Stark shift of difluorosilane at 10 kV/cm

Treat difluorosilane (SMILES F[SiH2]F) as a rigid rotor with principal axes a, b and c, ignoring nuclear spin. Its calculated dipole (B3LYP/def2-SVPD) is 1.8 D along the b axis. With no angular momentum about the field, a state is a function of the field's direction n = (x, y, z) in the frame (a, b, c). In GHz, with its rounded rotational constants, a coupling of 0.5034 per D·kV/cm and L = −i n×∇ on the unit sphere,

H = 23.7 L_x² + 7.47 L_y² + 6.11 L_z² − 9.06y.

Bound its lowest eigenvalue E, and how well 10 kV/cm orients the dipole. All claims are about this model, not about experiment.

Bounds, including derived ones and any figure marked "at least", are rounded outwards (lower ones down, upper ones up). Gaps and percentages come from the printed bounds.

The field term alone gives E ≥ −9.06. To use the kinetic energy, take Barta's bound E ≥ min Hψ/ψ with ψ = exp(k·n). The linear part of this local energy is (29.81k_y − 9.06)y, when k_x = k_z = 0, and the rest is −23.7(n×k)_x² − 7.47(n×k)_y² − 6.11(n×k)_z². Cancelling the linear part, with k ≈ (0, 0.304, 0), proves E ≥ −2.19. The better choice k = (0, 0.26, 0) has

Hψ/ψ ≈ −1.3094y − 0.413x² − 1.6021z².

Add 1.603(x² + y² + z² − 1), which is zero, and complete the squares:

1.19x² + 1.603(y − 0.4084)² + 0.00088z² − 1.8704.

Done in exact fractions, this gives E ≥ −1.871.

From above, k = (0, 0.3, 0) has |⟨n⟩| = coth 2|k| − 1/(2|k|) = 0.195359, with |k| = 0.300000, and energy (0.195359/0.300000)(14.905·0.3² − 9.06·0.3). Hence E ≤ −0.8964.

For a convergent ladder, keep the spherical harmonics up to J, and within the rest replace the field term by its minimum, −9.06. That lowers H and leaves only shell J + 1 coupled; higher shells lie above 6.11(J + 2)(J + 3) − 9.06. At J = 0 the coupled levels solve E = −9.06²/[3(20.750 − E)], the rest of shell 1 lies at 4.520 and 22.110, and the bound is the least of all these.

J | lower | Ritz (upper) | gap/|E| | time
0 | −1.3 | 0 | 145% | 5 ms
1 | −0.9011 | −0.8912 | 1.1% | 5 ms
2 | −0.899543 | −0.899515 | 0.0031% | 5 ms
3 | −0.89953976 | −0.89953972 | 4.4×10⁻⁶% | 6 ms

So the exponentials miss E by 108% from below and 0.35% from above, and the ladder passes them at J = 0 and J = 2. Second-order perturbation theory, −(9.06²/29.81)/3 = −0.9179, is too low by at least 0.018. Harmonic libration about the field, with quanta 10.52 and 20.72, gives half their sum less 9.06, or 6.56, too high by at least 7.4.

E is concave in the field, and its slope against the relative field is −9.06⟨cos⟩, for the angle between dipole and field. At 9.9 and 10.1 kV/cm it is at least −0.88199 and −0.91727, against at most −0.89953 midway. So (−0.88199 + 0.89953)/0.01 ≤ 9.06⟨cos⟩ ≤ (−0.89953 + 0.91727)/0.01, and for difluorosilane ⟨cos⟩ lies in [0.1935, 0.1959]. The next eigenvalue of this H, 13.58 above E without a field, lies in [13.19114, 13.19116] by the last row's matrices, which is 14.0906 to 14.0907 above it.

Gaps and ratios use the printed bounds unless stated. Intermediate decimals and uncertified values are each rounded from full precision. The comparisons with E use the table's best bounds, which are tighter than the worked exponentials'.